28 free fermions in a polyomino of 14 squares

· · A · · ·
· B C · · ·
· D E · · ·
· F G H · ·
I J K L M N

A to N are unit squares. Spinless fermions fill the lowest 28 levels λₙ of the continuum −∇² in their union, which has hard walls. Bound each level and the total energy. Which level is sin πx sin πy?

Bounds are rounded outwards (lower ones down, upper ones up). Gaps and percentages come from the printed bounds.

With area 14, the Li–Yau bound on the sum is 2π×28²/14 ≥ 351.8. Cutting the region into rectangles, and freeing each side that isn't entirely wall, lowers every level. A rectangle's levels are π² times the sum of (half-waves/length)² along x and y:

piece | size | hard on | levels/π²
A | 1×1 | left, right, top | 1 + (1/2)² = 5/4; too high: 1 + (3/2)² = 13/4
BCDE | 2×2 | left, right | (1/2)² + 0 = 1/4; (1/2)² + (1/2)² = 1/2; 1 + 0 = 1; (1/2)² + 1 = 5/4; 1 + (1/2)² = 5/4; 1 + 1 = 2; (3/2)² + 0 = 9/4; (1/2)² + (3/2)² = 5/2; (3/2)² + (1/2)² = 5/2; too high: 1 + (3/2)² = 13/4
FGHJKL | 3×2 | bottom | 0 + (1/4)² = 1/16; (1/3)² + (1/4)² = 25/144; (2/3)² + (1/4)² = 73/144; 0 + (3/4)² = 9/16; (1/3)² + (3/4)² = 97/144; (2/3)² + (3/4)² = 145/144; 1 + (1/4)² = 17/16; 0 + (5/4)² = 25/16; 1 + (3/4)² = 25/16; (1/3)² + (5/4)² = 241/144; (4/3)² + (1/4)² = 265/144; (2/3)² + (5/4)² = 289/144; (4/3)² + (3/4)² = 337/144; 1 + (5/4)² = 41/16; too high: (5/3)² + (1/4)² = 409/144
I | 1×1 | left, bottom, top | (1/2)² + 1 = 5/4; too high: (3/2)² + 1 = 13/4
MN | 2×1 | right, bottom, top | (1/4)² + 1 = 17/16; (3/4)² + 1 = 25/16; (5/4)² + 1 = 41/16; too high: (1/4)² + 2² = 65/16

Hard partitions raise every level:

piece | size | levels/π²
A, I | 1×1 | 1 + 1 = 2; too high: 1 + 2² = 5
BCDE | 2×2 | (1/2)² + (1/2)² = 1/2; (1/2)² + 1 = 5/4; 1 + (1/2)² = 5/4; 1 + 1 = 2; (1/2)² + (3/2)² = 5/2; (3/2)² + (1/2)² = 5/2; 1 + (3/2)² = 13/4; (3/2)² + 1 = 13/4; too high: (1/2)² + 2² = 17/4
FGHJKL | 3×2 | (1/3)² + (1/2)² = 13/36; (2/3)² + (1/2)² = 25/36; (1/3)² + 1 = 10/9; 1 + (1/2)² = 5/4; (2/3)² + 1 = 13/9; 1 + 1 = 2; (4/3)² + (1/2)² = 73/36; (1/3)² + (3/2)² = 85/36; (2/3)² + (3/2)² = 97/36; (4/3)² + 1 = 25/9; (5/3)² + (1/2)² = 109/36; 1 + (3/2)² = 13/4; (5/3)² + 1 = 34/9; (4/3)² + (3/2)² = 145/36; (1/3)² + 2² = 37/9; too high: 2² + (1/2)² = 17/4
MN | 2×1 | (1/2)² + 1 = 5/4; 1 + 1 = 2; (3/2)² + 1 = 13/4; too high: (1/2)² + 2² = 17/4

Crouzeix–Raviart levels μₙ on triangles of diameter at most h give 1/λₙ ≤ 1/μₙ + (0.1893h)² (Liu). This proves λ₃₁ ≥ 37.8, which lets the Lehmann–Goerisch method turn 30 piecewise polynomial Ritz functions into lower bounds. Level by level, there are four lower bounds and two upper ones:

n | ≥ cut | ≥ enclosing 6×5 box | ≥ Liu | ≥ Lehmann | ≤ Ritz | ≤ partitioned
1 | 0.61 | 0.66 | 2.47 | 2.4828 | 2.4829 | 3.57
2 | 1.71 | 1.49 | 4.10 | 4.1124 | 4.1125 | 4.94
3 | 2.46 | 1.85 | 5.88 | 5.9189 | 5.9190 | 6.86
4 | 4.93 | 2.67 | 7.24 | 7.2918 | 7.2919 | 10.97
5 | 5.00 | 2.86 | 9.33 | 9.4092 | 9.4093 | 12.34
6 | 5.55 | 3.82 | 10.58 | 10.6592 | 10.6593 | 12.34
7 | 6.64 | 4.04 | 11.10 | 11.1828 | 11.1829 | 12.34
8 | 9.86 | 4.64 | 11.43 | 11.4967 | 11.4968 | 12.34
9 | 9.93 | 4.78 | 12.10 | 12.1746 | 12.1747 | 14.26
10 | 10.48 | 5.96 | 13.78 | 13.8746 | 13.8747 | 19.74
11 | 10.48 | 6.02 | 14.55 | 14.6448 | 14.6449 | 19.74
12 | 12.33 | 6.59 | 15.32 | 15.4274 | 15.4275 | 19.74
13 | 12.33 | 7.24 | 16.97 | 17.0915 | 17.0916 | 19.74
14 | 12.33 | 7.41 | 17.97 | 18.1102 | 18.1104 | 19.74
15 | 12.33 | 7.93 | 19.29 | 19.4781 | 19.4782 | 20.02
16 | 15.42 | 8.43 | 19.60 | 19.7392 | 19.7393 | 23.31
17 | 15.42 | 8.78 | 22.06 | 22.3160 | 22.3161 | 24.68
18 | 15.42 | 10.14 | 23.02 | 23.2296 | 23.2299 | 24.68
19 | 16.51 | 10.26 | 23.18 | 23.4291 | 23.4293 | 26.60
20 | 18.16 | 10.40 | 24.18 | 24.4459 | 24.4461 | 27.42
21 | 19.73 | 10.70 | 25.47 | 25.7596 | 25.7600 | 29.89
22 | 19.80 | 10.96 | 26.78 | 27.0825 | 27.0829 | 32.08
23 | 22.20 | 11.44 | 27.48 | 27.8252 | 27.8256 | 32.08
24 | 23.09 | 12.33 | 28.73 | 29.0787 | 29.0793 | 32.08
25 | 24.67 | 13.17 | 29.96 | 30.3463 | 30.3473 | 32.08
26 | 24.67 | 13.42 | 31.47 | 31.9194 | 31.9206 | 37.29
27 | 25.29 | 13.82 | 32.60 | 33.0365 | 33.0384 | 39.76
28 | 25.29 | 14.25 | 33.50 | 33.9684 | 33.9717 | 40.58

Below, bracketing sums the cut and partitioned columns, and the finer Liu row and the last row sum theirs. The other rows are separate runs. Rows with a polynomial degree use Lehmann–Goerisch and Ritz, on meshes that are plain or graded towards the re-entrant corners. Liu's totals are compared with the last upper bound.

method | size | total ≥ | total ≤ | gap/upper | time
bracketing | 5 and 5 pieces | 382 | 612 | 38% | –
Liu, h = 0.35 | 628 edges | 455.7 | – | 13% | 0.1 s
Liu, h = 0.088 | 10576 edges | 520.1 | – | 1.0% | 2.4 s
degree 2 | 181 functions | no bound, as Ritz value 30 is 39.53 | 553.3 | – | 20 ms
degree 3 | 439 functions | 513 | 528 | 2.8% | 70 ms
degree 3, graded | 847 functions | 519.5 | 526.8 | 1.4% | 0.1 s
degree 5, graded | 3611 functions | 525.531 | 525.544 | 0.0025% | 0.5 s

The function sin πx sin πy vanishes on every grid line, so 2π² = 19.739… is an exact level. Only the enclosure of λ₁₆ contains it, so it is that level, and simple. It has 14 nodal domains, where Courant's theorem allows 16.